Free energy of the four-state Potts antiferromagnet on the square–octagon lattice with two types of bond

The infinite square–octagon lattice has sites A, B, C and D in each cell (x,y). With a bare letter meaning cell 0, the bonds of type 1 are the translates of A–B, A–C, B–D and C–D; those of type 2 are the translates of A–D(0,−1) and B–C(−1,0). Each site has one of the colours a, b, c, d, and δᵢⱼ is 1 for equal colours and 0 otherwise. The Boltzmann weight has a factor (1/4)^δᵢⱼ for each bond of type 1 and (1/6)^δᵢⱼ for each bond of type 2. Z sums these weights on a box of N sites with free boundaries. Bound p = lim (ln Z)/N, which is −βf per site.

Bounds are rounded outwards (lower ones down, upper ones up). Gaps and percentages come from the printed numbers.

Label sublattices by x + y mod 2, and give the states a, b, c, d independent probabilities (2/5, 1/10, 2/5, 1/10) on A₀, B₁, C₁ and D₀; (1/10, 2/5, 1/10, 2/5) on A₁, B₀, C₀ and D₁. By Gibbs–Bogoliubov, p is at least any state's entropy plus its mean log weight, here 1.19355 + (4/25) ln(1/4) + (2/25) ln(1/6), so p ≥ 0.8284.

Order the sites by y, then x, then letter, and write the weight as a product of one factor W per site, which depends on that site and on a few earlier ones, its shield. Summing over the last site turns its W into a number R(shield), and so on backwards, so each site multiplies Z by between min R and max R. Moving a positive factor from some sites in one W to their translates in another leaves p unchanged, and can make R more even. Each site is numbered 0, and its shield 1, 2, … is the first k of its list, but always includes those before the semicolon, with which it interacts.
A: D(0,−1); C(−1,0), D(1,−1), D(−1,0), D(2,−1), D(3,−1), D(−2,0)
B: A, C(−1,0); D(1,−1), D(−1,0), D(2,−1), D(−2,0), D(3,−1)
C: A; B, D(1,−1), D(2,−1), D(−1,0), D(3,−1), D(−2,0)
D: C, B; D(−1,0), D(−2,0), D(1,−1), D(2,−1), D(−3,0)
Shield states are listed up to permuting the colours.

With nothing moved, only the sites that interact with site 0 matter.
A: W = (1/6)^δ₀₁, and R = 1/6 + 3 = 19/6 always.
B: W = (1/4)^δ₀₁ · (1/6)^δ₀₂, so R(aa) = 1/24 + 3 = 73/24, R(ab) = 1/4 + 1/6 + 2 = 29/12.
C: W = (1/4)^δ₀₁, and R = 1/4 + 3 = 13/4 always.
D: W = (1/4)^(δ₀₁ + δ₀₂), so R(aa) = 1/16 + 3 = 49/16, R(ab) = 2×1/4 + 2 = 5/2.
Hence 19/6 × 29/12 × 13/4 × 5/2 ≤ e^(4p) ≤ 19/6 × 73/24 × 13/4 × 49/16, and 1.032 ≤ p ≤ 1.141.

At k = 2, move factors from 1,2 of B to 0,2 of A; 1,2 of C to 1,0 of B and 1,2 of D to 0,2 of C.
A: W = (1/6)^δ₀₁ · (19/15)^δ₀₂, so R(aa) = 19/90 + 3 = 289/90, R(ab) = 1/6 + 19/15 + 2 = 103/30.
B: W = (1/4)^δ₀₁ · (1/6)^δ₀₂ · (15/19)^δ₁₂ · (20/21)^δ₀₁, so R(aa) = 25/798 + 3×15/19 = 1915/798, R(ab) = 5/21 + 1/6 + 2 = 101/42.
C: W = (1/4)^δ₀₁ · (21/20)^δ₁₂ · (11/9)^δ₀₂, so R(aa) = 77/240 + 3×21/20 = 833/240, R(ab) = 1/4 + 11/9 + 2 = 125/36.
D: W = (1/4)^(δ₀₁ + δ₀₂) · (9/11)^δ₁₂, so R(aa) = 9/176 + 3×9/11 = 441/176, R(ab) = 2×1/4 + 2 = 5/2.
Hence 289/90 × 1915/798 × 833/240 × 5/2 ≤ e^(4p) ≤ 103/30 × 101/42 × 125/36 × 441/176, and 1.050 ≤ p ≤ 1.069.

At k = 3, move factors from 1,2 of A to 3,0 of C; 1,2 of B to 0,2 of A; 1,3 of C to 0,3 of A; 1,2 of C to 1,0 of B and 1,2 of D to 0,2 of C.
A: W = (1/6)^δ₀₁ · (47/44)^δ₁₂ · (24/19)^δ₀₂ · (71/70)^δ₀₃, so R(aaa) = 0.22809 + 3×1.06818 ≈ 3.4326, R(aab) = 0.2249 + 1.0834 + 2×1.0682 = 3.4447, R(aba) = 0.1690 + 1.2632 + 2 = 3.4322, R(abb) = 0.1667 + 1.2812 + 2 = 3.4479, R(abc) = 0.16667 + 1.26316 + 1.01429 + 1 ≈ 3.4441.
B: W = (1/4)^δ₀₁ · (1/6)^δ₀₂ · (19/24)^δ₁₂ · (21/22)^δ₀₁, so R(aaa) = R(aab) = 0.03149 + 3×0.79167 = 2.4065, R(aba) = R(abb) = R(abc) = 0.2386 + 0.1667 + 2 = 2.4053.
C: W = (1/4)^δ₀₁ · (44/47)^δ₀₃ · (70/71)^δ₁₃ · (22/21)^δ₁₂ · (38/31)^δ₀₂, so R(aaa) = 0.29632 + 3×1.03286 = 3.3949, R(aab) = 0.32104 + 0.98075 + 2×1.04762 ≈ 3.3970, R(aba) = 0.23075 + 1.20854 + 2×0.98592 ≈ 3.4111, R(abb) = 0.2500 + 1.1476 + 2 = 3.3976, R(abc) = 0.2500 + 1.2258 + 0.9362 + 1 = 3.4120.
D: W = (1/4)^(δ₀₁ + δ₀₂) · (31/38)^δ₁₂, so R(aaa) = R(aab) = 31/608 + 3×31/38 = 1519/608, R(aba) = R(abb) = R(abc) = 2×1/4 + 2 = 5/2.
Hence, rounding outwards, 3.4322 × 2.4053 × 3.3949 × 1519/608 ≤ e^(4p) ≤ 3.4479 × 2.4065 × 3.4120 × 5/2, and 1.0621 ≤ p ≤ 1.0649.

Next, arbitrary moved factors are optimized for each side separately, the lower one by a local search. The upper bound is then the Markov entropy decomposition, which replaces the entropy per site by that of a site given its shield. Gaps are relative to Δ = p − 0.8158, the gain over uniformly random states, which is 0.248 at the midpoint of the best bounds.
k | shield states | p ≥ | p ≤ | gap/Δ | time
1 | 6 | 1.032 | 1.141 | 44% | 0.07 s
2 | 8 | 1.051 | 1.069 | 7.3% | 0.04 s
3 | 20 | 1.06373 | 1.06445 | 0.29% | 0.05 s
4 | 60 | 1.06384 | 1.06419 | 0.14% | 0.08 s
5 | 204 | 1.063961 | 1.063985 | 0.0097% | 0.1 s
6 | 748 | 1.0639707 | 1.0639802 | 0.0038% | 0.3 s
7 | 2,860 | 1.06397639 | 1.06397717 | 0.00031% | 6 s

The Bethe approximation, 1.0618, lies 0.88% of Δ below the best lower bound. At k = 5, the upper bound is 1.141 with nothing moved, no better with one-site factors, 1.064125 with pairs, 1.063986 with triples and 1.063985 with four-site factors, as with all factors.

The local distribution that attains the k = 7 upper bound has, uncertified, ⟨δᵢⱼ⟩ = 0.073 on type 1 and ⟨δᵢⱼ⟩ = 0.053 on type 2, against 0.160 and 0.160 in the product state. With the weight (1/6)^(δᵢⱼ) changed to w^(δᵢⱼ), the bounds on p are these.
w | product state ≥ | k = 5 ≥ | k = 5 ≤
1/20 | 0.759 | 1.045187 | 1.045234
1/10 | 0.792 | 1.053320 | 1.053355
1/8 | 0.806 | 1.057337 | 1.057368
1/6 | 0.828 | 1.063961 | 1.063985
1/5 | 0.844 | 1.069197 | 1.069217
1/4 | 0.867 | 1.076950 | 1.076965
2/5 | 0.925 | 1.0995128 | 1.0995174